Inner projections for two particles in a two-dimensional trap, with inverse-quartic repulsion

Two particles in ℝ² have H = ½(p₁² + p₂² + r₁² + r₂²) + V in oscillator units, with V = 5/r⁴ at distance r. E is the lowest level with relative angular momentum 0 (as for bosons) and an unexcited centre of mass.

Bounds are rounded outwards (lower ones down, upper ones up). Gaps come from the printed numbers.

Write the state as f(r) times the free exp(−r²/4). On f, H = 2 + K + V, and means ⟨…⟩ have the weight r exp(−r²/2). Here Krᵏ = k rᵏ − k² rᵏ⁻², so Kr = −1/r + r and Kr² = −4 + 2r². Its levels are 0, 2, 4, … ⟨Krᵏ⟩ = 0 and ⟨r⟩ = μ = √(π/2) ≈ 1.253314 give ⟨r⁻¹⟩ = μ, ⟨r²⟩ = 2, ⟨r³⟩ = 3μ, ⟨r⁴⟩ = 8, ⟨r⁵⟩ = 15μ, ⟨r⁶⟩ = 48, ⟨r⁷⟩ = 105μ and ⟨r⁸⟩ = 384.

Schwarz's inequality gives V ≥ |g⟩⟨g|/⟨g²/V⟩ for any g. Choosing g = (K − ε)f makes this weaker repulsion solvable: it lifts as many of K's levels above ε as the quadratic form G = ⟨fg⟩ + ⟨g²/V⟩ has negative directions. Try f = 1, with Kf = 0 and 1/V = r⁴/5:
⟨r⁴f²⟩ = ⟨r⁴⟩ = 8.
So G = (8/5)ε² − ε, negative from 0 to 0.625. Hence E − 2 ≥ 0.625.

At ε = 1.4, one level must be lifted:
f = 1 − 2.5r − 0.96r²
g = 2.5/r + 2.44 + r − 0.576r²
⟨fg⟩ ≈ ⟨2.5/r − 3.81 − 7.5r − 5.4184r² + 0.48r³ + 0.55296r⁴⟩ ≈ −14.68
⟨g²/V⟩ ≈ ⟨1.25r² + 2.44r³ + 2.1907r⁴ + 0.4r⁵ − 0.36218r⁶ − 0.2304r⁷ + 0.066355r⁸⟩ ≈ 14.50.
G ≈ −0.18 < 0, so E − 2 ≥ 1.4. Bazley's projection on 1, 2, 4, 8 and 16 of K's eigenfunctions gives 0.625, 1.272, 1.489, 1.496 and 1.5035.

Building f from the first n of 1, r, r², …, with Rayleigh–Ritz in r², r³, r⁴, …, encloses E − 2. Gaps are relative to V's shift of this level, about 1.51.
n | lower | upper | gap | time
2 | 1.22 | 1.60 | 25% | 8 ms
3 | 1.40 | 1.55 | 9.9% | 9 ms
4 | 1.485 | 1.518 | 2.2% | 10 ms
6 | 1.5066 | 1.5131 | 0.43% | 20 ms
8 | 1.5077 | 1.5116 | 0.26% | 30 ms
12 | 1.51017 | 1.51037 | 0.013% | 60 ms
16 | 1.510230 | 1.510305 | 0.0050% | 0.10 s
24 | 1.5102767 | 1.5102804 | 0.00025% | 0.22 s
So 3.5102767 ≤ E ≤ 3.5102804.